An electron in a disc with a magnetic field: local-energy bounds

In effective atomic units, H = ½(−i∇ + A)² acts in the 2D continuum region r < 5, with ψ = 0 at r = 5. The vector potential A_φ = 0.125r describes a uniform field B = 0.25. States go as e^(imφ). Bound E, the lowest level with m = 1, from both sides. Levels are counted within that sector.

Bounds, including intermediate ones, are rounded outwards (lower ones down, upper ones up). Gaps and shortfalls come from the printed numbers.

Here ½(m/r + A_φ)² = 0.5/r² + 0.125 + 0.0078125r². Since 0.125 + 0.0078125r² ≥ 0.125, and the lowest level without it is at least 0.2936, E ≥ 0.4186.

Put r = 5x and write the radial function as r f(x). On 0 < x < 1,
  Hf = [−64x f″ − 192f′ + (400x + 625x³)f]/(3200x).
The boundary condition is f(1) = 0. If f > 0 inside, E lies between the extremes of the local energy e = Hf/f (Barta). For e to stay finite, f needs f′(0) = 0 and f″(1) = −3f′(1).

For f = a₀ + a₁x + a₂x² + a₃x³ that means a₁ = 0, a₀ + a₁ + a₂ + a₃ = 0 and 3a₁ + 8a₂ + 15a₃ = 0, so f = 7 − 15x² + 8x³ = (1 − x)(7 + 7x − 8x²). Then e = (2096 + 560x + 235x² + 875x³ − 1000x⁴)/(4480 + 4480x − 5120x²), which is least near x = 0.26 and greatest at x = 1, so 0.428 ≤ E ≤ 0.7203125.

Degree 4 allows:
  f = (1 − x)(3 + 3x − 6x² + 2x³) = 3 − 9x² + 8x³ − 2x⁴,
  f′ = −18x + 24x² − 8x³,
  f″ = −18 + 48x − 24x²,
  3200x·Hf = 5808x − 7680x² + 1347x³ + 3200x⁴ − 6425x⁵ + 5000x⁶ − 1250x⁷,
  e = (5808 − 1872x − 525x² + 2675x³ − 3750x⁴ + 1250x⁵)/(9600 + 9600x − 19200x² + 6400x³).
Expand both polynomials in x^j(1 − x)^(5 − j):
j | numerator | denominator | ratio
0 | 5808 | 9600 | 0.605
1 | 27168 | 57600 | 0.472
2 | 50067 | 115200 | 0.435
3 | 47948 | 102400 | 0.468
4 | 21577 | 41600 | 0.519
5 | 3586 | 6400 | 0.560
The denominators are positive, so f has no other zero and e is a weighted mean of the ratios. Rows 2 and 0, rounded outwards, prove 0.434 ≤ E ≤ 0.605.

Degree 9 does better:
  f = (1 − x)(99 + 99x − 122x² − 120x³ + 71x⁴ + 124x⁵ − 113x⁶ + 25x⁷ + x⁸) = 99 − 221x² + 2x³ + 191x⁴ + 53x⁵ − 237x⁶ + 138x⁷ − 24x⁸ − x⁹,
  f′ = −442x + 6x² + 764x³ + 265x⁴ − 1422x⁵ + 966x⁶ − 192x⁷ − 9x⁸,
  f″ = −442 + 12x + 2292x² + 1060x³ − 7110x⁴ + 5796x⁵ − 1344x⁶ − 72x⁷,
  3200x·Hf = 152752x − 1920x² − 319901x³ − 117920x⁴ + 666339x⁵ − 533966x⁶ + 147455x⁷ + 94661x⁸ − 157725x⁹ + 85850x¹⁰ − 15000x¹¹ − 625x¹²,
  e = (152752 + 150832x − 169069x² − 286989x³ + 379350x⁴ − 154616x⁵ − 7161x⁶ + 87500x⁷ − 70225x⁸ + 15625x⁹ + 625x¹⁰)/(316800 + 316800x − 390400x² − 384000x³ + 227200x⁴ + 396800x⁵ − 361600x⁶ + 80000x⁷ + 3200x⁸).
Expand both polynomials in x^j(1 − x)^(10 − j):
j | numerator | denominator | ratio
0 | 152752 | 316800 | 0.48217
1 | 1678352 | 3484800 | 0.48162
2 | 8062259 | 16716800 | 0.48228
3 | 22120651 | 45913600 | 0.48179
4 | 38384303 | 79747200 | 0.48132
5 | 44125187 | 91584000 | 0.48180
6 | 34113316 | 70707200 | 0.48246
7 | 17587345 | 36470400 | 0.48224
8 | 5836490 | 12115200 | 0.48175
9 | 1135584 | 2355200 | 0.48216
10 | 98624 | 204800 | 0.48156
Rows 4 and 6 prove 0.48132 ≤ E ≤ 0.48246. Subdivision sharpens that to 0.48156 ≤ E ≤ 0.48218, with e least at x = 1.

The next level in the sector is Δ ≈ 0.693 higher. Polynomials fitted to flatten e about a numerical solution's energy, checked exactly, give:
degree | lower | upper | gap/Δ | seconds
5 | 0.465 | 0.500 | 0.051 | 0.007
7 | 0.4809 | 0.4830 | 0.0030 | 0.01
9 | 0.481898 | 0.481965 | 9.7e-5 | 0.01
11 | 0.4819310 | 0.4819327 | 2.5e-6 | 0.02
14 | 0.4819318494 | 0.4819318523 | 4.2e-9 | 0.02

At E ≈ 0.4819 the eigenfunction's series begins 1 − 2.23x² + 2.07x⁴, and f/99 begins 1 − 2.23x² + 0.0202x³ + 1.93x⁴ + 0.535x⁵. The printed f of degree 9 has ⟨r⟩ ≈ 2.678, against 2.678 for the eigenfunction (both uncertified). Its bounds are 8.9e-4 Δ apart, while its mean energy is only 1.3e-8 Δ above E (from unrounded values). The comparison bound falls short of the best upper bound by 0.091 Δ (potential's minimum).

The sector's lowest level of H + gr² is concave in g, with slope ⟨r²⟩. Local-energy bounds put it above 0.489775 at g = 0.001, above 0.474030 at g = −0.001 and below 0.481932 at g = 0. The two chords give 7.843 ≤ ⟨r²⟩ ≤ 7.902.